Rydberg blockade on a king's graph with vacancies (12 atoms), at detuning Δ = 1

12 atoms sit on a square grid of spacing 1 (dots are empty):
  .  1  2  3
  4  5  6  7
  8  9 10 11
  .  . 12  .
A radius of 1.6 blockades 29 pairs. No such pair may be doubly excited. In units of half the Rabi frequency, H = −Σ σˣᵢ − Δk on the allowed configurations, where k counts excited atoms and Δ = 1. Bound the lowest energy E₀.

Bounds, including those on Hψ/ψ, ⟨k⟩ and the cliques' levels, are rounded outwards (lower ones down, upper ones up). Widths come from the printed bounds.

Keeping the blockade only inside the cliques {1}, {2,3,6,7}, {4,5,8,9}, {10,11,12} enlarges the space, which can only lower the energy. Each clique is then a superatom whose drive grows as √size, with lowest level −(1 + √(1 + 4×4))/2 > −2.562, −(1 + √(1 + 4×3))/2 > −2.303 and −(1 + √(1 + 4×1))/2 > −1.619, so E₀ ≥ −2×2.562 − 2.303 − 1.619 = −9.046.

Off-diagonal elements are ≤ 0, so E₀ ≥ min Hψ/ψ for any ψ > 0 (Barta). The N(k) configurations with k excitations leave at most F(k) atoms free to be excited. Take ψ = 0.77ᵏ. Then Hψ/ψ (last column) is lowest for an excited set that leaves the most free:
k | N | such a set | its free atoms | F | −k/0.77 − k − 0.77F ≥
0 | 1 | {} | {1…12} | 12 | −9.24
1 | 12 | {3} | {1,4,5,8…12} | 8 | −8.46
2 | 37 | {1,3} | {8…12} | 5 | −8.45
3 | 33 | {1,3,8} | {10,11,12} | 3 | −9.21
4 | 5 | {1,3,8,10} | {} | 0 | −9.2
So this ψ gives E₀ ≥ −9.24. From above, ψ = 0.8ᵏ weights the rows by N×0.64ᵏ ≈ 1, 7.68, 15.2, 8.65, 0.839. The unrounded weights give ⟨k⟩ ≥ 2.019, so E₀ ≤ −(1 + 2/0.8)⟨k⟩ ≤ −7.06.

Now let ψ be any function of k. Barta gives E₀ ≥ −8.87 if every ratio r(k) = ψ(k+1)/ψ(k) has F(k)r(k) ≤ 8.87 − k − k/r(k−1). Rounding each down:
  r(0) = 8.87/12 → 0.739
  r(1) = (8.87 − 1 − 1/0.739)/8 → 0.814
  r(2) = (8.87 − 2 − 2/0.814)/5 → 0.882
  r(3) = (8.87 − 3 − 3/0.882)/3 → 0.822
and finally 8.87 − 4 − 4/0.822 ≈ 0.0038 ≥ 0. This is a tridiagonal eigenproblem with squared off-diagonals (k+1)F(k) = 12, 16, 15, 12. Rayleigh's upper bound replaces F(k) by its mean (k+1)N(k+1)/N(k), giving 12, 2²×37/12 ≈ 12.3, 3²×33/37 ≈ 8.03, 4²×5/33 ≈ 2.42.

Or each excited atom brings its own factor:
atoms | neighbours | factor | true occupation ≈
3 | 3: {2,6,7} | 0.94 | 0.51
8 | 8: {4,5,9} | 0.87 | 0.51
12 | 12: {9,10,11} | 0.85 | 0.26
1 | 1: {2,4,5,6} | 1.16 | 0.56
4 | 4: {1,5,8,9} | 0.58 | 0.04
11 | 11: {6,7,10,12} | 0.77 | 0.23
2 | 2: {1,3,5,6,7} | 0.43 | 0.03
7 | 7: {2,3,6,10,11} | 0.75 | 0.09
9 | 9: {4,5,6,8,10,12} | 0.77 | 0.08
10 | 10: {5,6,7,9,11,12} | 0.69 | 0.12
5 | 5: {1,2,4,6,8,9,10} | 0.33 | 0.02
6 | 6: {1,2,3,5,7,9,10,11} | 0.38 | 0.01
Of the 88 configurations, none is worse than the first of these three:
  {5,7,12} excited, none free: −3 − 1/0.33 − 1/0.75 − 1/0.85 ≥ −8.541
  {4,6,12} excited, none free: −3 − 1/0.58 − 1/0.38 − 1/0.85 ≥ −8.533
  {1,3,8,10} excited, none free: −4 − 1/1.16 − 1/0.94 − 1/0.87 − 1/0.69 ≥ −8.525
So E₀ ≥ −8.541, against −9.24 with one factor.

Barta's and Rayleigh's bounds, each optimized separately, with parameters counted after symmetry and widths relative to the 3.572 that driving provably gains below −4:
  ψ(k), from the two tridiagonal eigenvalues (4 parameters): [−8.8668, −7.1434], 48%
  a factor per excited atom (12 parameters): [−8.5215, −7.5292], 28%
  × a function of k (15 parameters): [−8.0736, −7.5402], 15%
  × a factor per free atom (25 parameters): [−7.7026, −7.5691], 3.7%
  × pair factors at distance 2 in the blockade graph (47 parameters): [−7.6469, −7.5705], 2.1%
  eigenvector (all 88 configurations): [−7.5721, −7.5720]

Elsewhere ψ(k) gives [−2.50, −2.35] at Δ = −4, [−6.56, −5.43] at Δ = 0, [−11.75, −9.64] at Δ = 2 and [−80.60, −80.12] at Δ = 20. For large Δ the ends approach −4Δ − 12/Δ and −4Δ − 2.42/Δ.